Weighted clusters for a compass-type model on the fluorite net, K = (−1, −1)

Spins 1/2 with Pauli matrices σ = (X, Y, Z) sit on the infinite fluorite net (eight- and four-coordinated sites). Its 3D cell has three sites (A, B1, B2), and B1(0,1,0) is B1 shifted by (0,1,0) cells. Each cell's eight bonds form two symmetry classes:
class 1, K₁ = −1: x-bonds A–B1, A–B1(0,1,0), A–B1(0,0,−1), A–B2, A–B2(0,−1,0), A–B2(0,0,1) (making sheets)
class 2, K₂ = −1: y-bond A–B1(1,0,0); z-bond A–B2(−1,0,0) (making three-site paths)
H = Σ K σᵞᵢσᵞⱼ counts each bond once. Here γ is the bond's own axis. Bound the ground-state energy per site, e.

Bounds are rounded outwards (lower ones down, upper ones up), and a tiny safety margin can shift even round values. Gaps and percentages come from the printed numbers.

Let k₁, k₂ be the means of ⟨σᵞσᵞ⟩ over each class. Then e = −2k₁ − (2/3)k₂. A symmetry that permutes the bonds' axes permutes X, Y and Z with them, by a rotation that includes time reversal if the permutation is odd. A site's half of its bonds splits by axis into anticommuting sums, with norms (3, 0.5, 0.5) at A and (1.5, 0.5) at B1. Their squares add, so e ≥ −(1/3)√(3² + 0.5² + 0.5²) − (2/3)√(1.5² + 0.5²) ≥ −2.0815.

Any state bounds e from above. These repeat a unit along the given cell vectors, perhaps with commuting or disjoint gates on top, so that interval arithmetic can evaluate them on the infinite lattice.
optimized unit | repeated by | e ≤
three unentangled spins | (1,0,0) (0,1,0) (0,0,1) | −2 + 10⁻⁶
three spins with 8 commuting gates exp(−iθSᶻSᶻ), one a bond, in local axes | (1,0,0) (0,1,0) (0,0,1) | −2.0369
one 16-site and one 5-site cluster | (2,−1,0) (1,0,2) (0,2,1) | −2.0237
one 16-site and one 5-site cluster joined by five 4-site gates | (2,−1,0) (1,0,2) (0,2,1) | −2.0342

For Anderson's cluster bound, spread one cell's total couplings, −6 for k₁ and −2 for k₂, over the matching terms in a cluster, to make an operator W. Averaged over its symmetry copies, ⟨W⟩ = 3e in the ground state, so e ≥ λ/3 for its lowest eigenvalue λ. The weights can be tuned, and other terms added with weights that cancel over equivalent places, since neither changes that average. These are six of 48 clusters tried with tuned weights, each the best trade-off of bound and simplicity in its size range, except IV, picked as a weaker contrast:
I, a square with one of its 16 neighbours: A, B1, A(−1,0,0), B2(−1,0,0), B1(1,0,0)
II, a class-1 bond with four of its ten neighbours: A, B1, B2(−1,0,0), A(−1,0,0), B1(1,0,0), B2
III, B1 with its four neighbours and four further sites: B1, A(−1,0,0), B2(−2,0,0), A, A(0,−1,0), A(0,0,1), B2(−1,0,0), B2(−1,−1,0), B2(−1,0,1)
IV, A with its eight neighbours: A, B1(1,0,0), B2(−1,0,0), B1, B2, B1(0,1,0), B1(0,0,−1), B2(0,−1,0), B2(0,0,1)
V, a square with four of its 16 neighbours and two further sites: A, B1, A(−1,0,0), B2(−1,0,0), B1(1,0,0), B2(−2,0,0), B2, B1(−1,0,0), A(1,0,0), A(−2,0,0)
VI, a class-1 square with eight of its 16 neighbours: A, B1, A(0,−1,0), B2(0,−1,0), A(−1,0,0), A(1,−1,0), A(0,0,1), A(0,−1,−1), B1(1,0,0), B2(−1,0,0), B1(1,−1,0), B2(−1,−1,0)

The table has certified lower bounds on e, with the number of free weights in brackets. The gap is from a row's best bound to the best trial state's energy, relative to that energy's magnitude, 2.0369.
cluster | sites | bonds by class | equal weights | tuned weights | added pair terms | added four-site terms | gap | seconds
I | 5 | 2+3 | −2.0727 | −2.0549 (3) | −2.0549 (12) | −2.0549 (20) | 0.88% | 0.1
II | 6 | 3+3 | −2.0498 | −2.0406 (4) | −2.0406 (22) | −2.0399 (80) | 0.15% | 0.4
III | 9 | 6+5 | −2.0544 | −2.0375 (3) | −2.0375 (13) | −2.0375 (21) | 0.029% | 0.7
IV | 9 | 6+2 | −2.0549 | none free | −2.0549 (1) | none free | 0.88% | 0.2
V | 10 | 6+6 | −2.0438 | −2.0373 (4) | −2.0373 (30) | not run | 0.020% | 0.7
VI | 12 | 10+6 | −2.0533 | −2.0373 (3) | −2.0373 (24) | not run | 0.020% | 5
On V, tuned weights close 94% of the gap from −2.0438 and added pair terms none. The 6 sites of II beat the 9 of IV by 0.015.

Number the sites of II from 1 to 6. Each row's terms share its weight evenly.
for | terms | equal weight | mean in a ground state of that W | tuned weight
k₁ | 1–2 | −2 | 0.966 | −5.1
k₁ | 1–6 | −2 | 0.979 | −0.9
k₁ | 3–4 | −2 | 0.979 | 0
k₂ | 1–3 | −2/3 | 0.114 | −0.7
k₂ | 1–5 | −2/3 | 0.166 | −0.7
k₂ | 2–4 | −2/3 | 0.171 | −0.6
Equal weights let k₂ be 0.114 on 1–3 but 0.171 on the equivalent 2–4. Tuning gives these two terms the weights −0.70 and −0.60, and both means become 0.126 in a mixture of the tuned W's lowest states. With these rounded weights, interval Cholesky factorization proves W ≥ −6.1221, so e ≥ −2.0407. The table's −2.0406 comes from a separate certificate, with the weights tuned to seven decimals.

The best lower bound is the table's entry for V with tuned weights, whose certificate isn't printed. So −2.0373 ≤ e ≤ −2.0369. Diagonalizing 12 sites with periods (1,1,1) (1,−1,1) (1,−1,−1) gives an uncertified −2.0370.

Retuning cluster V, without added terms, at other values of K₂ gives these bounds, beside its uncertified means:
K₂ | e ≥ | k₁ | k₂
−1.75 | −2.1156 | 0.94 | 0.20
−1.5 | −2.0845 | 0.96 | 0.17
−1.25 | −2.0585 | 0.97 | 0.14
−0.75 | −2.0209 | 0.99 | 0.08
−0.5 | −2.0093 | 1.00 | 0.06
0 | −2.0001 | 1.00 | 0.00
Used as a trial state at another K₂, the original ground state has energy e + ((2/3)k₂)(K₂ + 1), which can't be below that row's bound. Since e ≤ −2.0369, K₂ = −0.75 gives k₂ ≥ (−2.0209 + 2.0369)/(1/6) ≥ 0.096 and K₂ = −1.25 gives k₂ ≤ (−2.0585 + 2.0369)/(−1/6) ≤ 0.130.